H⁻ in a trap: a moment bootstrap for the energy, and which identities to add

Electrons 1 and 2 move around a fixed nucleus of charge 1. Their distances from it are a and b, and from each other u, and ∇ acts on the coordinates of both. A harmonic trap of frequency 0.06 pulls both towards the nucleus. E is the ground-state energy. In atomic units
  H = −∇²/2 + V, with V = −1/a − 1/b + 1/u + 9a²/5000 + 9b²/5000.
A large variational calculation gives E ≈ −0.497357 (computed). The task is to prove a lower bound without a basis set.

The configurations are |a − b| ≤ u ≤ a + b. The cosines of the triangle's angles at 1, 2 and the nucleus are c₁ = (a² + u² − b²)/(2au), c₂ = (b² + u² − a²)/(2bu) and c = (a² + b² − u²)/(2ab). The lowest state is unique and has no nodes, so it is a function of a, b and u that is symmetric in a and b. With Δ = ∇²,
  |∇a|² = 1, |∇b|² = 1, |∇u|² = 2, ∇a·∇b = 0, ∇a·∇u = c₁, ∇b·∇u = c₂, Δa = 2/a, Δb = 2/b, Δu = 4/u.

Let ψ be the lowest state, ⟨X⟩ the mean of X with weight |ψ|², and g = ∇ ln ψ. For any function f, ⟨f(H − E)⟩ = 0, which after integrating by parts reads
  ⟨f|g|²/2 + f(V − E) − Δf/4⟩ = 0.
For any vector field Y, integrating by parts gives
  ⟨Y·g + div Y/2⟩ = 0,
where div(h∇v) = ∇h·∇v + hΔv. Here Y and ∇f must stay bounded near the charges, have no jumps, and grow at most like a power, so that no boundary term is left. The bootstrap keeps a few of these identities, forgets that they come from a wave function, and allows any probability distribution of the configuration and of g that satisfies them. The bound is the lowest energy of any allowed distribution. An identity that this distribution already satisfies can't improve it alone. One that it violates may not either, if other distributions tie with it. To prove a bound, add the identities with multipliers, so that f and Y become sums, and κ multiplies the virial theorem, ⟨|g|²/2 − V′/2⟩ = 0, where V′ is the derivative of V with respect to a dilation, which multiplies each term by its degree in length. Completing the square in g gives
  ⟨f(V − E) − κV′/2 − Δf/4 + div Y/2 − |Y|²/(2(f + κ))⟩ ≤ 0, provided that f ≥ 0 and f + κ ≥ 0.
So if the function in these brackets is nowhere negative with E₀ in place of E, then (E − E₀)⟨f⟩ ≥ 0, and E ≥ E₀. “Proved” means that this was verified rigorously for all configurations by Bernstein subdivision. Proved bounds are rounded down, and the gaps and their percentages come from the bounds and E as printed. Limits are for ε → 0⁺, and a vanishing probability can still add to a mean that is large there. The distributions are rounded, so they meet even the kept identities only to within about 3% of their terms.

Each round scans a list of 25 simple identities for single additions, taking each f with its matching Y. It also looks for groups, by adding all the identities up to some degree and, if they gain, dropping the least useful in turn. It sets aside additions that gain too little, are numerically doubtful, or would bring more than 8 new identities or 20 in all. Of the rest it keeps the one with the largest estimate of ln(old gap/new gap)/(n + 1), even if another has a better bound. Here n is the number of identities added, and the gap is to the computed E. Any other additions shown are picked afterwards, and only if their bounds are worse and don't nearly tie. The tests on the distributions also come afterwards, and play no part in the choice.

Start with (1) and (2):
  (1) f = 1: ⟨|g|²⟩/2 − ⟨1/a⟩ − ⟨1/b⟩ + ⟨1/u⟩ + 9⟨a²⟩/5000 + 9⟨b²⟩/5000 − E = 0.
  (2) Y = ∇a + ∇b: ⟨∇a·g⟩ + ⟨∇b·g⟩ + ⟨1/a⟩ + ⟨1/b⟩ = 0.
With f = 1 and Y = ∇a + ∇b, E ≥ −0.82 is proved, which leaves a gap of 0.32 to the computed E.
The allowed distribution with the lowest energy is about this one (computed), which no wave function has:
  probability 1 at a = 4, b = 4, u = 8 (in line on opposite sides of the nucleus), with g = −∇a − ∇b
  probability 1.5ε at a = 2 + ε, b = ε, u = 2 (electron 2 at the nucleus, in line on the same side of the nucleus), with g = −∇a − ∇b

Round 1. Some of the candidate identities, tested on this distribution with E = −0.82:
  (3) The virial theorem, from ⟨[H, G]⟩ = 0 for the generator G of dilations: ⟨|g|²⟩/2 − ⟨1/a⟩/2 − ⟨1/b⟩/2 + ⟨1/u⟩/2 − 9⟨a²⟩/5000 − 9⟨b²⟩/5000 = 0.
    Here the left side is 1.00 − 0.13 − 0.88 + 0.06 − 0.03 − 0.03 ≈ −0.01.
  (4) Y = a∇b + b∇a: ⟨b∇a·g⟩ + ⟨a∇b·g⟩ + ⟨a/b⟩ + ⟨b/a⟩ = 0.
    Here the left side is −4.00 − 4.00 + 4.00 + 1.00 ≈ −3.00.
  (5) f = u: ⟨u|g|²⟩/2 − ⟨1/u⟩ + 1 − ⟨u/a⟩ − ⟨u/b⟩ + 9⟨a²u⟩/5000 + 9⟨b²u⟩/5000 − E⟨u⟩ = 0.
    Here the left side is 8.00 − 0.13 + 1.00 − 2.00 − 5.00 + 0.23 + 0.23 + 6.56 ≈ 8.89.
  (6) Y = u∇a + u∇b: ⟨u∇a·g⟩ + ⟨u∇b·g⟩ + ⟨c₁ + c₂⟩/2 + ⟨u/a⟩ + ⟨u/b⟩ = 0.
    Here the left side is −8.00 − 8.00 + 1.00 + 2.00 + 5.00 ≈ −8.00.
  (7) f = a + b: ⟨(a + b)|g|²⟩/2 − ⟨1/a⟩/2 − ⟨1/b⟩/2 − 2 − ⟨a/b⟩ + ⟨a/u⟩ − ⟨b/a⟩ + ⟨b/u⟩ + 9⟨a³⟩/5000 + 9⟨a²b⟩/5000 + 9⟨ab²⟩/5000 + 9⟨b³⟩/5000 − E⟨a + b⟩ = 0.
    Here the left side is 8.00 − 0.13 − 0.88 − 2.00 − 4.00 + 0.50 − 1.00 + 0.50 + 0.12 + 0.12 + 0.12 + 0.12 + 6.56 ≈ 8.03.
  (8) Y = ∇u: ⟨∇u·g⟩ + 2⟨1/u⟩ = 0.
    Here the left side is −2.00 + 0.25 ≈ −1.75.
Adding identities to those kept so far would give (computed):
  (3): no gain (meaning under about 1% of what is left to gain)
  (4): no gain
  (4), (5), (6) and (7): E ≥ −0.55
  (8): E ≥ −0.77
Keep (4), (5), (6) and (7). Leaving one of them out would give, for example (computed):
  (4), (5) and (6) alone: E ≥ −0.70
  (5), (6) and (7) alone: E ≥ −0.77
With f = 1 + 0.3a + 0.3b + u and Y = (1.16 + 0.65b + 0.67u)∇a + (1.16 + 0.65a + 0.67u)∇b, E ≥ −0.555 is proved, which leaves a gap of 0.058.
The allowed distribution with the lowest energy is about this one (computed), which no wave function has:
  probability 0.645 at a = 2.48, b = 0.74, u = 3.22 (in line on opposite sides of the nucleus), with g = −0.732∇a − 0.951∇b
  probability 0.35 at a = 4.83, b = 1.16, u = 3.67 (in line on the same side of the nucleus), with g = −0.676∇a − 1.05∇b
  probability 0.005 at a = 0.05, b = 0.05, u = 0.1 (in line on opposite sides of the nucleus), with g = −1.11∇a − 1.11∇b
  probability 0.037ε² at a = ε + ε², b = ε, u = ε² (both at the nucleus, in line on the same side of the nucleus), with g = −1.16∇a − 1.16∇b

Round 2. Some of the candidate identities, tested on this distribution with E = −0.555:
  (8) as above.
    Here the left side is −0.966 + 0.765 ≈ −0.201.
  (9) Y = a∇u + b∇u: ⟨(a + b)∇u·g⟩ + ⟨c₁ + c₂⟩/2 + 2⟨a/u⟩ + 2⟨b/u⟩ = 0.
    Here the left side is −2.71 + 0.65 + 1.92 + 0.52 ≈ 0.38.
  (3) as above.
    Here the left side is 0.744 − 0.216 − 0.637 + 0.191 − 0.022 − 0.001 ≈ 0.059.
Adding identities to those kept so far would give (computed):
  (8): no gain
  (3), (8) and (9): E ≥ −0.535
  (3): E ≥ −0.549
Keep (3), (8) and (9). Leaving one of them out would give, for example (computed):
  (8) and (9) alone: E ≥ −0.539
  (3) and (8) alone: E ≥ −0.548
With f = 1 + 0.23a + 0.23b + 0.54u, Y = (1.42 + 0.57b + 0.23u)∇a + (1.42 + 0.57a + 0.23u)∇b + (−0.38 + 0.06a + 0.06b)∇u and κ = 0.6, E ≥ −0.536 is proved, which leaves a gap of 0.039.
The allowed distribution with the lowest energy is about this one (computed), which no wave function has:
  probability 0.569 at a = 2.955, b = 1.055, u = 4.01 (in line on opposite sides of the nucleus), with g = −0.628∇a − 0.859∇b + 0.03∇u
  probability 0.36 at a = 3.28, b = 0.69, u = 2.59 (in line on the same side of the nucleus), with g = −0.616∇a − 0.993∇b + 0.036∇u
  probability 0.071 at a = 4.8, b = 4.8, u = 4.1 (51° apart as seen from the nucleus), with g = −0.847∇a − 0.847∇b − 0.033∇u
  probability 0.032ε at a = 0.5ε, b = 0.5ε, u = ε (both at the nucleus, in line on opposite sides of the nucleus), with g = −0.888∇a − 0.888∇b + 0.24∇u
  probability 0.025ε² at a = ε + ε², b = ε, u = ε² (both at the nucleus, in line on the same side of the nucleus), with g = −0.888∇a − 0.888∇b + 0.24∇u

Round 3. Some of the candidate identities, tested on this distribution with E = −0.536:
  (10) Y = a∇a + b∇b: ⟨a∇a·g⟩ + ⟨b∇b·g⟩ + 3 = 0.
    Here the left side is −1.98 − 1.05 + 3.00 ≈ −0.03.
  (11) f = u²: ⟨u²|g|²⟩/2 − 3 − ⟨u²/a⟩ − ⟨u²/b⟩ + ⟨u⟩ + 9⟨a²u²⟩/5000 + 9⟨b²u²⟩/5000 − E⟨u²⟩ = 0.
    Here the left side is 7.4 − 3.0 − 4.1 − 12.4 + 3.5 + 0.2 + 0.07 + 6.8 ≈ −1.5.
  (12) Y = u²∇a + u²∇b: ⟨u²∇a·g⟩ + ⟨u²∇b·g⟩ + ⟨u²/a⟩ + ⟨u²/b⟩ + ⟨u(c₁ + c₂)⟩ = 0.
    Here the left side is −7.9 − 11.1 + 4.1 + 12.4 + 4.8 ≈ 2.3.
  (13) f = au + bu: ⟨(au + bu)|g|²⟩/2 − ⟨c₁ + c₂⟩/2 − ⟨a/u⟩ − ⟨u/a⟩/2 − ⟨b/u⟩ − ⟨u/b⟩/2 + ⟨a⟩ − ⟨au/b⟩ − ⟨bu/a⟩ + ⟨b⟩ − 2⟨u⟩ + 9⟨a³u⟩/5000 + 9⟨a²bu⟩/5000 + 9⟨ab²u⟩/5000 + 9⟨b³u⟩/5000 − E⟨au + bu⟩ = 0.
    Here the left side is 9.4 − 0.6 − 1.0 − 0.6 − 0.3 − 1.8 + 3.2 − 11.1 − 1.3 + 1.2 − 7.0 + 0.2 + 0.1 + 0.07 + 0.06 + 8.4 ≈ −1.1.
  (14) Y = au∇a + bu∇b: ⟨au∇a·g⟩ + ⟨bu∇b·g⟩ + 3⟨u⟩ + ⟨ac₁⟩/2 + ⟨bc₂⟩/2 = 0.
    Here the left side is −7.0 − 3.9 + 10.5 + 1.5 + 0.2 ≈ 1.3.
  (15) Y = au∇u + bu∇u: ⟨(au + bu)∇u·g⟩ + 3⟨a⟩ + 3⟨b⟩ + ⟨u(c₁ + c₂)⟩/2 = 0.
    Here the left side is −13.6 + 9.6 + 3.6 + 2.4 ≈ 2.0.
  (16) f = a² + b²: ⟨(a² + b²)|g|²⟩/2 − 3 − ⟨a²/b⟩ + ⟨a²/u⟩ − ⟨a⟩ − ⟨b²/a⟩ + ⟨b²/u⟩ − ⟨b⟩ + 9⟨a⁴⟩/5000 + 9⟨a²b²⟩/2500 + 9⟨b⁴⟩/5000 − E⟨a² + b²⟩ = 0.
    Here the left side is 8.2 − 3.0 − 10.7 + 3.1 − 3.2 − 0.6 + 0.6 − 1.2 + 0.2 + 0.2 + 0.07 + 6.9 ≈ 0.6.
  (17) Y = a²∇b + b²∇a: ⟨b²∇a·g⟩ + ⟨a²∇b·g⟩ + ⟨a²/b⟩ + ⟨b²/a⟩ = 0.
    Here the left side is −1.9 − 9.5 + 10.7 + 0.6 ≈ −0.1.
  (18) Y = u²∇u: ⟨u²∇u·g⟩ + 4⟨u⟩ = 0.
    Here the left side is −12.9 + 14.0 ≈ 1.1.
  (19) Y = a²∇u + b²∇u: ⟨(a² + b²)∇u·g⟩ + 2⟨a²/u⟩ + 2⟨b²/u⟩ + ⟨ac₁⟩ + ⟨bc₂⟩ = 0.
    Here the left side is −8.76 + 6.27 + 1.25 + 3.01 + 0.50 ≈ 2.27.
Adding identities to those kept so far would give (computed):
  (10): E ≥ −0.534
  (10), (11), (12), (13), (14), (15), (16) and (17): E ≥ −0.511
  (18): no gain
  (19): E ≥ −0.532
Keep (10), (11), (12), (13), (14), (15), (16) and (17). Leaving one of them out would give, for example (computed):
  (10), (11), (12), (13), (14), (15) and (16) alone: E ≥ −0.524
  (10), (11), (12), (13), (14), (15) and (17) alone: E ≥ −0.525
With f = 1 − 0.15a − 0.15b + 0.29u + 0.051a² + 0.09au + 0.051b² + 0.09bu − 0.092u², Y = (1.135 − 0.17a + 0.09b + 0.089u + 0.104au + 0.09b² − 0.04u²)∇a + (1.135 + 0.09a − 0.17b + 0.089u + 0.09a² + 0.104bu − 0.04u²)∇b + (−0.379 + 0.073a + 0.073b − 0.012au − 0.012bu)∇u and κ = 0.4, E ≥ −0.5116 is proved, which leaves a gap of 0.014.
One more round was tried, but did not end in a better proved bound.

With 17 identities, the gap is 4.4% of the first one.